A spin-6 Bose gas with collision energies 3, 6, 3, 5, 0, 2, 7: bounds for all particle numbers

N bosons of spin f = 6 share one spatial mode, so each has 13 states. With n_F the number of pairs of total spin F = 0, 2, 4, 6, 8, 10, 12,
H = 3 n₀ + 6 n₂ + 3 n₄ + 5 n₆ + 2 n₁₀ + 7 n₁₂.
Bound the ground-state energy E_N for every N, and the energy per pair e = lim 2E_N/N².

Bounds are rounded outwards (lower ones down, upper ones up), and the certificate's constant and x_F terms down. Gaps and percentages come from the printed numbers, and pair fractions are rounded to sum to 1.

The energy per pair is linear in the fractions x_F of pairs with each F, and any condensate bounds it from above. In one Zeeman state the x_F are squared Clebsch–Gordan coefficients, and the energies are about 7 for |6⟩, 4.609 for |5⟩, 3.373 for |4⟩, 4.217 for |3⟩, 4.001 for |2⟩, 4.391 for |1⟩ and 4.231 for |0⟩. The lowest has x = (0, 0, 0, 0, 45/133, 110/437, 66/161). Among all superpositions of two Zeeman states, the following have the two lowest interior minima. The state √p |4⟩ + √(1 − p) |−4⟩ has at most (1474/437) p² + (1474/437) (1 − p)² + 3.30158 p(1 − p), which is at most 2.5119 at p = 1/2. The state √p |5⟩ + √(1 − p) |−2⟩ has at most (106/23) p² + 4.00140 (1 − p)² + 3.59098 p(1 − p), which is at most 3.0319 at p = 11/25. Varying all 13 amplitudes gives e ≤ 2.4761, with x ≈ (0.077, 0, 0.136, 0.002, 0.383, 0.198, 0.204).

For k = 1, …, 12, the rank-k multipole's square, N + 2 Σ R_k(F) n_F with the 6j symbol R_k(F) = 13{6 6 F; 6 6 k}, isn't negative. So G_k = Σ R_k(F) x_F ≥ −1/(N − 1), which tends to 0. Minimizing over the x_F under such conditions bounds e from below. Start from e ≥ 0 at x₈ = 1, and each time impose the violated one that gains most. Only the closest runners-up are named, and bounds come from the unrounded minima.
1. G₂ = (770 x₀ + 609 x₂ + 280 x₄ − 105 x₆ − 370 x₈ − 275 x₁₀ + 484 x₁₂)/770 is −37/77 there. Imposing G₂ ≥ 0 gives e ≥ 0.9736, at x₀ = 37/114 and x₈ = 77/114. In its place, G₆ (which was −0.33) would give 0.7467, G₅ (which was −0.18) would give 0.6942 and G₁ (which was −0.14) would give 0.6315.
2. G₁ = (−42 x₀ − 39 x₂ − 32 x₄ − 21 x₆ − 6 x₈ + 13 x₁₀ + 36 x₁₂)/42 is −8/19 there. Imposing G₁ ≥ 0 gives e ≥ 2.1923, at x₀ = 31/234, x₈ = 11/18 and x₁₂ = 10/39. In its place, G₇ (which was −0.27) would give 1.7203, G₅ (which was −0.44) would give 1.4997 and G₃ (which was −0.20) would give 1.4356.
3. G₇ = (−106590 x₀ + 36822 x₂ − 6935 x₄ − 8145 x₆ + 8145 x₈ + 29425 x₁₀ + 1089 x₁₂)/106590 is −0.0832 there. Imposing G₇ ≥ 0 gives e ≥ 2.4363, at x₀ ≈ 0.072, x₂ ≈ 0.068, x₈ ≈ 0.601 and x₁₂ ≈ 0.259. In its place, G₁₁ (which was −0.12) would give 2.3677.
4. G₅ = (−5236 x₀ − 578 x₂ + 2320 x₄ − 903 x₆ − 930 x₈ + 1749 x₁₀ + 484 x₁₂)/5236 is −0.16 there. Imposing G₅ ≥ 0 gives e ≥ 2.4664, at x₀ ≈ 0.077, x₄ ≈ 0.137, x₈ ≈ 0.385, x₁₀ ≈ 0.197 and x₁₂ ≈ 0.204. In its place, G₆ (which was −0.13) would give 2.4476.
All 12 now hold. As Σ x_F = 1,
3 x₀ + 6 x₂ + 3 x₄ + 5 x₆ + 2 x₁₀ + 7 x₁₂ ≥ 2.46646 + 4.8788 G₂ + 1.6437 G₁ + 2.3326 G₇ + 0.36899 G₅ + 0.43607 x₂ + 4.26256 x₆,
so for every N, 2.46646 N(N − 1) − 9.22409 N ≤ 2E_N ≤ 2.4761 N(N − 1). This certificate is rounded.

Unrounded, the best condensate has, for k ≤ 8, G₁ ≈ 0, G₂ ≈ 0, G₃ ≈ 0, G₄ ≈ 0.20, G₅ ≈ 0, G₆ ≈ 0.0023, G₇ ≈ 0, G₈ ≈ 0.29. With its energy rounded up to 2.4761, the excess of 0.00964 over 2.46646 comes from the certificate's terms (multiplier times value in the unrounded state), led by 4.26256·0.00225 for x₆ (99%). The other 1% is rounding.

Any q of the bosons have at least the q-particle ground energy, so that energy per pair also bounds e. It can be taken for the plain H, or after subtracting the best multiples of the G_k.
q | levels | e ≥, plain | e ≥, with G_k | gap | time
2 | 7 | 0.0000 | 2.4664 | 0.76% | 2 ms
3 | 25 | 1.2699 | 2.4664 | 0.76% | 0.2 s
4 | 86 | 1.3028 | 2.4666 | 0.74% | 0.7 s
6 | 676 | 1.7821 | 2.4702 | 0.46% | 11 s
Gaps are shares of 342/91 − 2.4761, the gain over the mean pair energy. So 2.4702 ≤ e ≤ 2.4761, with the lower bound from the row q = 6, whose own certificate isn't printed. With the energy capped at that upper bound, the linear program proves that the optimal condensate has 0.075 ≤ x₀ and a spin per boson, √(42 G₁), of at most 0.43.

At finite N, the bounds on E_N are:
N | ≥ (same certificate) | ≥ (linear program at this N) | ≤ (diagonalization) | ≤ (condensate)
4 | −3.7 | 1.7 | 7.9 | 14.9
5 | 1.6 | 5.9 | 17.3 | 24.8
6 | 9.3 | 14.1 | 26.8 | 37.2
8 | 32.1 | 38.3 | 55.8 | 69.4
9 | 47.2 | 54.2 | 75.1 | 89.2